Weighted clusters for the spin-1/2 XY model on the bilayer Cairo pentagonal lattice, J = (1, 1, 1, 1), Δ = 0

Spins 1/2 sit on the infinite bilayer Cairo pentagonal lattice. Its 2D cell has twelve sites (A1 to A4, B1 to B8), and B7(0,−1) is B7 shifted by (0,−1) cells. Each cell's 26 bonds form four symmetry classes:
class 1, J₁ = 1: A1–B1, A1–B2, A1–B3, A1–B7(0,−1), A2–B4, A2–B5(0,1), A2–B6, A2–B8(1,0), A3–B1(1,0), A3–B2, A3–B3(1,1), A3–B7, A4–B4, A4–B5(−1,0), A4–B6(0,−1), A4–B8 (in a layer, making separate nets)
class 2, J₂ = 1: B1–B7, B2–B3(1,0), B4–B5, B6–B8 (in a layer, making dimers)
class 3, J₃ = 1: A1–A4, A2–A3 (rungs, making dimers)
class 4, J₄ = 1: B1–B8, B2–B4, B3–B5(−1,0), B6–B7 (rungs, making dimers)
H = Σ J (SˣᵢSˣⱼ + SʸᵢSʸⱼ + Δ SᶻᵢSᶻⱼ) counts each bond once, with Δ = 0 and ħ = 1. Bound the ground-state energy per site, e.

Bounds are rounded outwards (lower ones down, upper ones up). Unless stated otherwise, gaps and percentages come from the printed numbers.

Let t₁, t₂, t₃, t₄ be the means of ⟨SˣSˣ + SʸSʸ⟩ over each class and z₁, z₂, z₃, z₄ those of ⟨SᶻSᶻ⟩ over each class. Then e = (4/3)t₁ + (1/3)t₂ + (1/6)t₃ + (1/3)t₄. One bond splits by its total Sᶻ, with levels −0.5, 0.5, 0. Term by term, e ≥ −(13/6) × 0.5 > −1.0834.

Any state bounds e from above. These repeat a unit along the given cell vectors, perhaps with commuting or disjoint gates on top, so that interval arithmetic can evaluate them on the infinite lattice.
optimized unit | repeated by | e ≤
24 unentangled spins | (1,1) (1,−1) | −0.4440
24 spins with 52 commuting gates exp(−iθSᶻSᶻ), one a bond, in local axes | (1,1) (1,−1) | −0.4775
one 16-site and one 8-site cluster | (1,1) (1,−1) | −0.4745
one 16-site and one 8-site cluster joined by three 4-site and four 3-site gates | (1,1) (1,−1) | −0.4833

For Anderson's cluster bound, spread one cell's total couplings, 16 for t₁, 4 for t₂, 2 for t₃, 4 for t₄, 0 for z₁, 0 for z₂, 0 for z₃ and 0 for z₄, over the matching terms in a cluster, to make an operator W. Averaged over its symmetry copies, ⟨W⟩ = 12e in the ground state, so e ≥ λ/12 for its lowest eigenvalue λ. The weights can be tuned, and other terms added with weights that cancel over equivalent places, since neither changes that average. These are five of 38 clusters tried with tuned weights, each the best trade-off of bound and simplicity in its size range, except IV, picked as a weaker contrast:
I, a class-1 bond with five of its seven neighbours: A1, B1, A4, B8, B7, B2, A3(−1,0)
II, B1 with its four neighbours and four further sites: B1, B7, B8, A1, A3(−1,0), A4, A2(−1,0), B3, B2(−1,0)
III, B1 with its four neighbours and seven further sites: B1, B7, B8, B6, A1, A3(−1,0), A4, A2(−1,0), B2, B3(0,1), A3, A1(0,1)
IV, a square with its eight neighbours: B1, B7, B6, B8, A1, A2, A3, A4, A1(0,1), A2(−1,0), A3(−1,0), A4(0,1)
V, B1 with its four neighbours and nine further sites: B1, B7, B8, B6, A1, A3(−1,0), A4, A2(−1,0), B2, B3(0,1), A3, A1(0,1), B3, B2(−1,0)

The table has certified lower bounds on e, with the number of free weights in brackets. The gap is from a row's best bound to the best trial state's energy, relative to that energy's magnitude, 0.4833.
cluster | sites | bonds by class | equal weights | tuned weights | added pair terms | added four-site terms | gap | seconds
I | 7 | 4+1+1+1 | −0.6764 | −0.6480 (6) | −0.5578 (16) | −0.5566 (39) | 15% | 0.5
II | 9 | 6+2+2+1 | −0.5968 | −0.5591 (6) | −0.5340 (16) | not run | 10% | 0.6
III | 12 | 10+2+2+2 | −0.5760 | −0.5483 (12) | −0.5252 (42) | not run | 8.7% | 3
IV | 12 | 8+2+4+2 | −0.6348 | none free | −0.5413 (4) | not run | 12% | 1
V | 14 | 12+3+2+2 | −0.5665 | −0.5282 (16) | −0.5149 (56) | not run | 6.5% | 24
On V, tuned weights close 46% of the gap from −0.5665 and added pair terms 16%. The 9 sites of II beat the 12 of IV by 0.0073.

Number the sites of II from 1 to 9. Each row's terms share its weight evenly.
for | terms | equal weight | mean in a ground state of that W | tuned weight
t₁ | 1–4, 1–5 | 16/3 | −0.188 | 8.78
t₁ | 3–6, 3–7 | 16/3 | −0.314 | 0.52
t₁ | 4–8, 5–9 | 16/3 | −0.430 | 6.7
t₂ | 1–2 | 2 | −0.317 | 0.91
t₂ | 8–9 | 2 | 0.001 | 3.09
t₃ | 4–6, 5–7 | 2 | −0.187 | 2
t₄ | 1–3 | 4 | −0.296 | 4
z₁ | 1–4, 1–5 | 0 | −0.031 | 1.01
z₁ | 3–6, 3–7 | 0 | −0.079 | 1.4
z₁ | 4–8, 5–9 | 0 | −0.186 | −2.41
z₂ | 1–2 | 0 | −0.080 | 1.85
z₂ | 8–9 | 0 | 0.025 | −1.85
z₃ | 4–6, 5–7 | 0 | −0.017 | 0
z₄ | 1–3 | 0 | −0.070 | 0
Equal weights let t₁ be −0.430 on 4–8 but −0.188 on the equivalent 1–4. Tuning gives these two terms the weights 3.4 and 4.4, and both means become −0.244 in a mixture of the tuned W's lowest states. For total Sᶻ = 1/2, 3/2, 5/2, 7/2, 9/2, W's lowest levels are −6.7090, −6.5322, −5.8635, −4.6329, 0.0000. With these rounded weights, interval Cholesky factorization proves W ≥ −6.7091, so e ≥ −0.5591.

That optimum still tells apart operators that the lattice makes equivalent. Added terms equalize the sets (a), (b) and (c) in turn, each the best of up to four tried, using four of the ten further free weights.
set | added terms | mean just before its turn | weight
(a) | SˣSˣ + SʸSʸ on 2–4, 2–5 | 0.171 | 3.51
(a) | SˣSˣ + SʸSʸ on 4–9, 5–8 | 0.054 | −3.51
(b) | Sᶻ₂Sᶻ₄, Sᶻ₂Sᶻ₅ | 0.016 | 1.11
(b) | Sᶻ₄Sᶻ₉, Sᶻ₅Sᶻ₈ | −0.032 | −1.11
(c) | SˣSˣ + SʸSʸ on 1–6, 1–7 | 0.173 | −0.37
(c) | SˣSˣ + SʸSʸ on 3–4, 3–5 | 0.177 | −0.12
(c) | SˣSˣ + SʸSʸ on 6–8, 7–9 | 0.195 | 0.49
The 14 earlier weights are now 12.11, −0.05, 3.94, 4.52, −0.52, 2, 4, −0.19, 1.16, −0.97, −0.29, 0.29, 0, 0. With this rounding, W ≥ −6.4308, so e ≥ −0.5359, a gain of 0.0232. With unrounded weights, the three steps bring 87%, 11% and 2% of the gain. The table's −0.5340 comes from a separate certificate, with all 16 free weights tuned to seven decimals.

The best lower bound is the table's entry for V with added pair terms, whose certificate isn't printed. So −0.5149 ≤ e ≤ −0.4833, which is 0.0393 to 0.0709 below the unentangled state's −0.4440. Diagonalizing 12 sites with periods (1,0) (0,1) gives an uncertified −0.4548, which the upper bound rules out for the infinite lattice.
uncertified mean | optimum of cluster V | best trial state | difference × coefficient in e
t₁ | −0.2063 | −0.1807 | 0.0341
t₂ | −0.2400 | −0.2853 | −0.0151
t₃ | −0.3317 | −0.2939 | 0.0063
t₄ | −0.3136 | −0.2950 | 0.0062
z₁ | −0.0463 | −0.0278 | 0.0000
z₂ | −0.0523 | −0.0529 | 0.0000
z₃ | −0.0995 | −0.0545 | 0.0000
z₄ | −0.0791 | −0.0577 | 0.0000
The last column adds up to 0.0315, which differs from cluster V's gap of 0.0316 owing to rounding.

Retuning cluster III, without added terms, at other values of Δ gives these bounds, beside some of its uncertified means:
Δ | e ≥ | z₁ | z₂ | z₃ | z₄
−0.6 | −0.4815 | −0.03 | −0.02 | −0.07 | −0.07
−0.4 | −0.5000 | −0.04 | −0.02 | −0.08 | −0.08
−0.2 | −0.5223 | −0.05 | −0.03 | −0.09 | −0.09
0.2 | −0.5779 | −0.07 | −0.04 | −0.10 | −0.10
0.4 | −0.6115 | −0.08 | −0.05 | −0.11 | −0.11
0.8 | −0.6915 | −0.11 | −0.07 | −0.12 | −0.12
Used as a trial state at another Δ, the original ground state has energy e + ((4/3)z₁ + (1/3)z₂ + (1/6)z₃ + (1/3)z₄)(Δ), which can't be below that row's bound. Since e ≤ −0.4833, Δ = 0.8 gives (4/3)z₁ + (1/3)z₂ + (1/6)z₃ + (1/3)z₄ ≥ (−0.6915 + 0.4833)/0.8 ≥ −0.261 and Δ = −0.6 gives (4/3)z₁ + (1/3)z₂ + (1/6)z₃ + (1/3)z₄ ≤ (−0.4815 + 0.4833)/(−0.6) ≤ −0.003.